Moment bounds for a ligand-centred triangle of three spin-1 ions, with a hole

The cluster has eight orbitals and nine electrons, with model parameters in eV:
- ions A, B and C: orbitals d₁ and d₂ at ε = 0; U = 3, J = 0.5
- ligand L: orbitals x and y at ε = 0; no interaction
Each atom has Σ εᵢnᵢ + U Σ nᵢ↑nᵢ↓, plus Kanamori's (U − 5J/2)nᵢnⱼ − 2J Sᵢ·Sⱼ + J(c†ᵢ↑c†ᵢ↓cⱼ↓cⱼ↑ + h.c.) for each pair of its orbitals. The hopping −t Σσ (c†ᵢσ cⱼσ + h.c.) has t = 1.5 for A(d₁)–L(x); t = −0.75 for B(d₁)–L(x) and C(d₁)–L(x); t = 1.3 for B(d₁)–L(y); t = −1.3 for C(d₁)–L(y).

E(S) is this finite model's lowest energy with total spin S, measured from 3 eV, the rounded minimum without hopping. Do high-degree operators on single atoms or bilinears between atoms give the better lower bound?

Bounds are rounded outwards (lower ones down, upper ones up). Gaps and percentages come from the printed numbers, and those marked ≤ are rounded up.

Writing n(s) for n electrons with spin s, the interacting atoms have these lowest energies at and near their fillings:
- A, B and C: 0(0) at 0; 1(1/2) at 0; 2(0) at 2.5; 2(1) at 1.5; 3(1/2) at 6.5

Without hopping, a lowest state has 1(1/2) on A, 2(1) on B, 2(1) on C and 4(0) on L, at 1.5 + 1.5. With it, numerical eigenvectors give E(1/2) ≤ −2.9841, E(3/2) ≤ −2.9546, E(5/2) ≤ −2.6737 and E(7/2) ≤ 0.8968. For certified lower bounds we minimize ⟨H⟩ over symmetric moments that make ⟨X†Y⟩ positive semidefinite for X and Y in one list for the whole cluster, in a state annihilated by Σnᵢ − 9, by the total Sᶻ − S and S⁺, and by operators that lead to an impossible sector. The list always has 1, c, c† and the bilinears within each atom.

One route adds the bilinears between atoms, which gives the D, Q and G conditions. The other makes each interacting atom's density matrix positive, and adds the spin-½ parts of its cubic operators c†cc and quintic ones c†c†ccc, with adjoints, in which just one orbital, a hopping one, appears an odd number of times. For example, with A's orbitals numbered in order, the commutator of c₁↑ with that atom's energy is 3n₁↓c₁↑ + 1.5n₂↑c₁↑ + 2n₂↓c₁↑ − 0.5S⁻₂c₁↓ + 0.5c†₁↓c₂↓c₂↑. Spin dressing adds Sᶻc↑ + S⁻c↓, with an ion's spin and another atom's hopping electron.

constraints | moments for each S | seconds | E(1/2) ≥ | E(3/2) ≥ | E(5/2) ≥ | gap/|E(1/2)|
atomic density matrices | 279, 279, 279 | 0.7 | −4.842 | −4.407 | −3.450 | 62%
those + cubic | 471, 471, 471 | 0.8 | −3.294 | −3.265 | −2.7280 | 10%
those + cubic + quintic | 855, 855, 855 | 1.9 | −3.288 | −3.260 | −2.7278 | 10%
DQG | 822, 822, 822 | 4.0 | −3.111 | −2.9879 | −2.6738 | 4.3%
DQG + atomic density matrices | 837, 837, 837 | 6.9 | −3.091 | −2.9800 | −2.6738 | 3.6%
both routes | 1317, 1317, 1317 | 13 | −3.0655 | −2.9735 | −2.6738 | 2.7%
both + spin dressing | 1863, 1863, 1863 | 29 | −3.0128 | −2.9648 | −2.6738 | 0.96%

For the doublet, which hopping takes down to −2.98 eV, the atomic route leaves 2.4 times the gap that DQG does. The trial states put the quartet 29.5 meV above the doublet, and the table proves at least 19.3 meV. These are some uncertified optimal moments for S = 1/2, each rounded on its own, where a hop is Σσ (c†c + h.c.).

mean of | first row | with cubic | DQG | last row | trial state, symmetrized
electrons in A(d₁) | 1.000 | 0.894 | 0.878 | 0.878 | 0.908
electrons in A(d₂) | 1.000 | 1.000 | 0.994 | 1.000 | 1.000
electrons in B(d₁) | 1.000 | 0.893 | 0.878 | 0.877 | 0.860
electrons in B(d₂) | 1.000 | 1.000 | 0.994 | 1.000 | 1.000
electrons in C(d₁) | 1.000 | 0.893 | 0.878 | 0.877 | 0.860
electrons in C(d₂) | 1.000 | 1.000 | 0.994 | 1.000 | 1.000
electrons in L(x) | 1.500 | 1.661 | 1.692 | 1.685 | 1.709
electrons in L(y) | 1.500 | 1.659 | 1.692 | 1.683 | 1.663
spin squared on A | 1.984 | 1.677 | 1.618 | 1.598 | 1.644
spin squared on B | 1.984 | 1.675 | 1.617 | 1.597 | 1.581
spin squared on C | 1.984 | 1.675 | 1.617 | 1.597 | 1.581
hop A(d₁)–L(x) | 1.414 | 1.099 | 1.054 | 1.067 | 1.001
hop B(d₁)–L(x) | −0.707 | −0.550 | −0.527 | −0.534 | −0.515
hop B(d₁)–L(y) | 1.225 | 0.955 | 0.914 | 0.927 | 0.966
hop C(d₁)–L(x) | −0.707 | −0.550 | −0.527 | −0.534 | −0.515
spin product of A and B | −0.735 | −0.654 | −0.610 | −0.607 | −0.955

Scaling every hopping changes the comparison as follows.

S | factor | E(S) ≤ | with cubic | gap | DQG | gap
1/2 | 0.25 | −0.2731 | −0.3296 | 21% | −0.642 | 135%
1/2 | 0.5 | −0.9475 | −1.107 | 17% | −1.141 | 20%
1/2 | 2 | −8.7211 | −9.008 | 3.3% | −8.8073 | 0.99%
1/2 | 4 | −22.4390 | −22.687 | 1.1% | −22.4765 | 0.17%
3/2 | 0.25 | −0.2727 | −0.3166 | 16% | −0.637 | 134%
3/2 | 0.5 | −0.9428 | −1.085 | 15% | −1.100 | 17%
3/2 | 2 | −8.6818 | −8.958 | 3.2% | −8.6922 | 0.12%
3/2 | 4 | −22.4233 | −22.583 | 0.71% | −22.4272 | 0.017%
5/2 | 0.25 | −0.25238 | −0.2543 | 0.76% | −0.25239 | ≤0.01%
5/2 | 0.5 | −0.87389 | −0.8884 | 1.7% | −0.87391 | ≤0.01%
5/2 | 2 | −7.25400 | −7.3426 | 1.2% | −7.25401 | ≤0.01%
5/2 | 4 | −17.61199 | −17.6826 | 0.40% | −17.61201 | ≤0.01%